The spinless Salpeter equation for two quarks of mass 5 GeV in a Cornell potential with a Gaussian contact term

In the continuum in three dimensions (ħ = c = 1, r in GeV⁻¹), H = 2√(p² + 25) + V(r), with V = −0.5/r + 0.18r + 0.2e^(−r²). Bound the lowest level E for ℓ = 0, 1 and 2. Gaps are relative to the kinetic energy, without the rest mass.

Bounds are rounded outwards (lower ones down, upper ones up). Gaps and other percentages come from the printed numbers.

Two local substitutes for the root give lower bounds. One is Herbst's inequality, which in the sector ℓ is |p| ≥ C/r with C = 2Γ(ℓ/2 + 1)²/Γ(ℓ/2 + ½)². It's applied after √(p² + 25) ≥ s|p| + 5√(1 − s²) for any s in [0, 1]. The other uses that the square root is operator monotone: for any φ(r), 25 + p² ≥ M = 25 + φ′ + (2ℓ + 2)φ/r − φ², so H ≥ V + 2√M if M ≥ 0. From above, the root lies below each tangent (25 + p² + μ²)/(2μ), which gives a Schrödinger operator, and Ritz's method can take it exactly in momentum space. All bounds are proved in interval arithmetic. Brackets show the gap to the best bound on the other side.

For ℓ = 0, where the kinetic energy is about 0.461 (uncertified):
- With C = 2/π and s = 0.4, V + 0.8C/r ≥ 0.261, with its minimum at r ≈ 0.83, and the mass adds about 9.1652, so E ≥ 9.426 (111%).
- φ = 0.5/r gives M = 0.25/r² + 25 and E ≥ 8.88 (230%), tightest at r ≈ 0.17.
- φ = 0.067/r + 1.32 gives M = 0.062511/r² + 2.46312/r + 23.2576 and E ≥ 9.907 (6.7%), tightest at r ≈ 0.84.
- The best φ solves a Klein–Gordon problem: a validated node count shows 25 + p² ≥ max(9.9301 − V, 0)²/4, so E ≥ 9.9301 (1.7%).
- The nonrelativistic tangent μ = 5 adds 10 to the level of p²/5 + V, at most −0.03432, so E ≤ 9.9657 (7.7%).
- The tangent μ = 5.2 adds about 10.00769 to the level of p²/5.2 + V, at most −0.04985, so E ≤ 9.9579 (6.0%).
- The radial function e^(−1.6r) has ⟨V⟩ ≈ −0.53393 and ⟨p²⟩ = 2.56, so Jensen's inequality would put its kinetic term below 10.49953. Its momentum density, ∝ p²/(p² + 2.56)⁴, gives about 10.47601, so E ≤ 9.9421 (2.6%).
- Polynomials of 4, 6 and 8 terms times e^(−3r) give E ≤ 9.93932, 9.93823 and 9.93804 (1.3 s).
So 9.9301 ≤ E ≤ 9.93804, a gap of 1.7%. The last Ritz step gained 2.4% of that.

For ℓ = 1, where the kinetic energy is about 0.304 (uncertified):
- With C = π/2 and s = 0.23, V + 0.46C/r ≥ 0.4389, with its minimum at r ≈ 1.4, and the mass adds about 9.7319, so E ≥ 10.170 (63%).
- φ = 1.5/r gives M = 2.25/r² + 25 and E ≥ 10.148 (70%), tightest at r ≈ 1.3.
- φ = 0.36/r + 15.56r/(25 + r²) gives M = 0.9504/r² + 25 + 66.5968/(25 + r²) − 273.2336r²/(25 + r²)² and E ≥ 10.3567 (1.7%), tightest at r ≈ 1.1 and 2.5.
- φ = 0.03/r + 16.475r/(25 + r²) + 0.69e^(−r) gives M = 0.0891/r² + 25 + 81.3865/(25 + r²) + 2.7186e^(−r)/r − 0.69e^(−r) − 304.375625r²/(25 + r²)² − 22.7355r e^(−r)/(25 + r²) − 0.4761e^(−2r) and E ≥ 10.3598 (0.70%), tightest at r ≈ 1.4 and 2.6.
- The best φ gives E ≥ 10.361857 (0.026%).
- The nonrelativistic tangent μ = 5 adds 10 to the level of p²/5 + V, at most 0.3689485, so E ≤ 10.368949 (2.3%).
- The tangent μ = 5.15 adds about 10.0043689 to the level of p²/5.15 + V, at most 0.3601662, so E ≤ 10.364536 (0.88%).
- The radial function r e^(−1.3r) has ⟨V⟩ ≈ 0.0473049 and ⟨p²⟩ = 1.69, so Jensen's inequality would put its kinetic term below 10.3324731. Its momentum density, ∝ p⁴/(p² + 1.69)⁶, gives about 10.3266617, so E ≤ 10.373967 (4.0%).
- Polynomials of 4, 6 and 8 terms times r e^(−2.5r) give E ≤ 10.3620011, 10.3619371 and 10.3619361 (1.5 s).
So 10.361857 ≤ E ≤ 10.3619361, a gap of 0.026%. The last Ritz step gained 1.3% of that.

For ℓ = 2, where the kinetic energy is about 0.336 (uncertified):
- With C = 8/π and s = 0.24, V + 0.48C/r ≥ 0.7242, with its minimum at r ≈ 2.1, and the mass adds about 9.7077, so E ≥ 10.431 (47%).
- φ = 2.5/r gives M = 6.25/r² + 25 and E ≥ 10.421 (50%), tightest at r ≈ 2.0.
- φ = 0.2/r + 3.593r/(5 + r) gives M = 0.96/r² + 25 + 23.7138/(5 + r) − 3.593r/(5 + r)² − 12.909649r²/(5 + r)² and E ≥ 10.5876 (0.50%), tightest at r ≈ 1.8 and 3.6.
- φ = 0.142/r + 4.5r/(5 + r) − 0.63r/√(25 + r²) gives M = 0.689836/r² + 25 − 4.23108/√(25 + r²) + 30.222/(5 + r) − 0.3969r²/(25 + r²) + 5.67r²/((5 + r)√(25 + r²)) − 4.5r/(5 + r)² − 20.25r²/(5 + r)² + 0.63r²/(25 + r²)^(3/2) and E ≥ 10.58840 (0.27%), tightest at r ≈ 1.9 and 3.3.
- The best φ gives E ≥ 10.589258 (0.010%).
- The nonrelativistic tangent μ = 5 adds 10 to the level of p²/5 + V, at most 0.5967181, so E ≤ 10.596719 (2.2%).
- The tangent μ = 5.17 adds about 10.0055899 to the level of p²/5.17 + V, at most 0.5856829, so E ≤ 10.591273 (0.60%).
- The radial function r² e^(−1.3r) has ⟨V⟩ ≈ 0.2748902 and ⟨p²⟩ = 1.69, so Jensen's inequality would put its kinetic term below 10.3324731. Its momentum density, ∝ p⁶/(p² + 1.69)⁸, gives about 10.3287008, so E ≤ 10.603591 (4.3%).
- Polynomials of 4, 6 and 8 terms times r² e^(−2.5r) give E ≤ 10.5895076, 10.5892984 and 10.5892918 (1.7 s).
So 10.589258 ≤ E ≤ 10.5892918, a gap of 0.010%. The last Ritz step gained 20% of that.

The step from ℓ = 0 to ℓ = 1 is therefore between 0.4238 and 0.4319 GeV.